A Peierls distortion of the t–J model on the diamond chain at n = 1/3

Spin-½ electrons move on an infinite one-dimensional lattice with sites A, B and C in each cell, and the operators c are projected so that no site is doubly occupied. Each cell's bonds, with the far end's cell offset in brackets, are A–B, A–C, B–A(1), C–A(1). Coordination numbers are 4 for A, and 2 for B and C.

  H = Σ_bonds [−t T_ij + J(S_i·S_j − (1/4) n_i n_j)],

with T_ij = Σ_σ (c†_iσ c_jσ + h.c.), n_i = n_i↑ + n_i↓ and S_i the spin at i. Here t = 1 and J = 1. There are n = 1/3 electrons per site, or 1 per cell, and e is the ground-state energy per site. A static distortion multiplies t by 1 + u on A–B and B–A(1), and by 1 − u on A–C and C–A(1), at an elastic cost Ku² per site, with |u| ≤ 1. For which K does the minimum of Φ = e(u) + Ku² provably lie at u ≠ 0, and where?

Bounds on e, Φ and |u| are rounded outwards (lower ones down, upper ones up), and the limits on K down. Gaps come from the printed numbers.

Lower bounds come from Anderson's argument. In a symmetry-averaged state equivalent terms have equal means, so one cell of H − μ Σ n_i has the same mean as any cluster operator h with the same total coefficient for each type of term. That mean is at least the lowest level of h over all particle numbers. The equivalent sites are B ~ C. At u ≠ 0 only the symmetries that keep the distortion count, so some types split. The coefficients are optimized on the sites A0 B0 C0 A1 B1, and then on A0 B0 C0 A1 B1 C1 A2 B2 C2 A3, there with T_ij and S_i·S_j allowed on further pairs, in 5 s a point. Sites are named by position, so B1 is site B of cell 1. Upper bounds are from matrix-product states of bond dimension up to 56. The gap between the two is given relative to the energy 0.7137 that the undistorted trial state gains over uncorrelated sites, filled at random. At u = 0 these have energy −0.0370.

At u = 0, with sites numbered from 1 as listed, the coefficients on five sites, at μ = −2.04, round to
  h = −1.54(T_12 + T_13)/2 − 1.77(T_24 + T_34)/2 − 0.69 T_45 + 1.63(S_1·S_2 + S_1·S_3)/2 + 1.5(S_2·S_4 + S_3·S_4)/2 + 0.87 S_4·S_5 − 0.43(n_1 n_2 + n_1 n_3)/2 − 0.27(n_2 n_4 + n_3 n_4)/2 − 0.3 n_4 n_5 + 0.84 n_1 + 1.2 n_4 + 3.3(n_2 + n_3)/2 + 0.78 n_5.
With 0, 1, 2, … electrons the lowest levels are about 0.00, −0.470, −0.471, 0.22, 1.70, 3.35. The proved minimum gives e ≥ [−0.4715 − 2.04]/3 ≥ −0.8372. A separate certificate, not shown, has less rounded coefficients, and its own minimum over all particle numbers gives −0.8371.

At u = 0.5, the coefficients on five sites, at μ = −1.9, round to
  h = −0.86 T_12 − 1.54 T_24 − 0.6 T_45 − 0.2 T_13 − 0.8 T_34 + 0.7 S_1·S_2 + 0.92 S_2·S_4 + 0.38 S_4·S_5 + 0.79 S_1·S_3 + 1.21 S_3·S_4 − 0.2 n_1 n_2 − 0.51 n_2 n_4 + 0.21 n_4 n_5 + 0.03 n_1 n_3 − 0.53 n_3 n_4 + 0.66 n_1 + 1.24 n_4 + 1.6 n_2 + 0.3 n_5 + 1.9 n_3.
The levels are about 0.00, −0.736, −0.735, −0.09, 1.25, 2.86. The proved minimum gives e ≥ [−0.7359 − 1.9]/3 ≥ −0.8787. A separate certificate with less rounded coefficients gives −0.8785.

The table's other lower bounds, including all those on 10 sites, come from separate certificates that are not shown. Unless stated otherwise, what follows uses the better lower bound in each row.
u | lower bound, 5 sites | lower bound, 10 sites | upper bound | gap
0 | −0.8371 | −0.7707 | −0.7507 | 2.8%
0.1 | −0.8385 | −0.7722 | – | –
0.2 | −0.8433 | −0.7769 | −0.7568 | 2.8%
0.3 | −0.8515 | −0.7847 | −0.7644 | 2.8%
0.4 | −0.8631 | −0.7958 | −0.7752 | 2.9%
0.5 | −0.8785 | −0.8103 | −0.7893 | 2.9%
0.6 | −0.8977 | −0.8285 | −0.8069 | 3.0%
0.8 | −0.9509 | −0.8772 | −0.8541 | 3.2%
1 | −1.0299 | −0.9479 | – | –

The lattice distorts if some trial state has Φ below the lower bound at u = 0:
  u = 0.2: −0.7568 is too high
  u = 0.3: −0.7644 is too high
  u = 0.4: (−0.7707 + 0.7752)/0.4² proves it for K < 0.028
  u = 0.5: (−0.7707 + 0.7893)/0.5² proves it for K < 0.074
  u = 0.6: (−0.7707 + 0.8069)/0.6² proves it for K < 0.100
  u = 0.8: (−0.7707 + 0.8541)/0.8² proves it for K < 0.130
So u ≠ 0 for every K < 0.130. The bound from five sites would reach K < 0.026. If the trial energy at u = 0 were exact, the limit would be 0.161.

A symmetry reverses u, and e is concave in u since H is linear in it. So between grid points e lies above the chords of the lower bounds. At K = 0.1 the best trial state has Φ ≤ −0.8541 + 0.1 × 0.8² ≤ −0.7901.
range of u | slope of the chord | Φ is at least | verdict
0 to 0.1 | −0.015 | −0.7713 | excluded
0.1 to 0.2 | −0.047 | −0.7729 | excluded
0.2 to 0.3 | −0.078 | −0.7757 | excluded
0.3 to 0.4 | −0.111 | −0.7798 | excluded
0.4 to 0.5 | −0.145 | −0.7853 | excluded
0.5 to 0.6 | −0.182 | −0.7925 | possible
0.6 to 0.8 | −0.2435 | −0.8132 | possible
0.8 to 1 | −0.3535 | −0.8479 | possible
Solving for the crossings, and rounding outwards, leaves 0.56 ≤ |u| ≤ 1.

At K = 0.072, u = 0.8 gives Φ ≤ −0.8080, which leaves 0.63 ≤ |u| ≤ 1. At K = 0.2, u = 0 gives Φ ≤ −0.7507, which leaves |u| ≤ 0.78. At K = 0.7, u = 0 gives Φ ≤ −0.7507, which leaves |u| ≤ 0.2.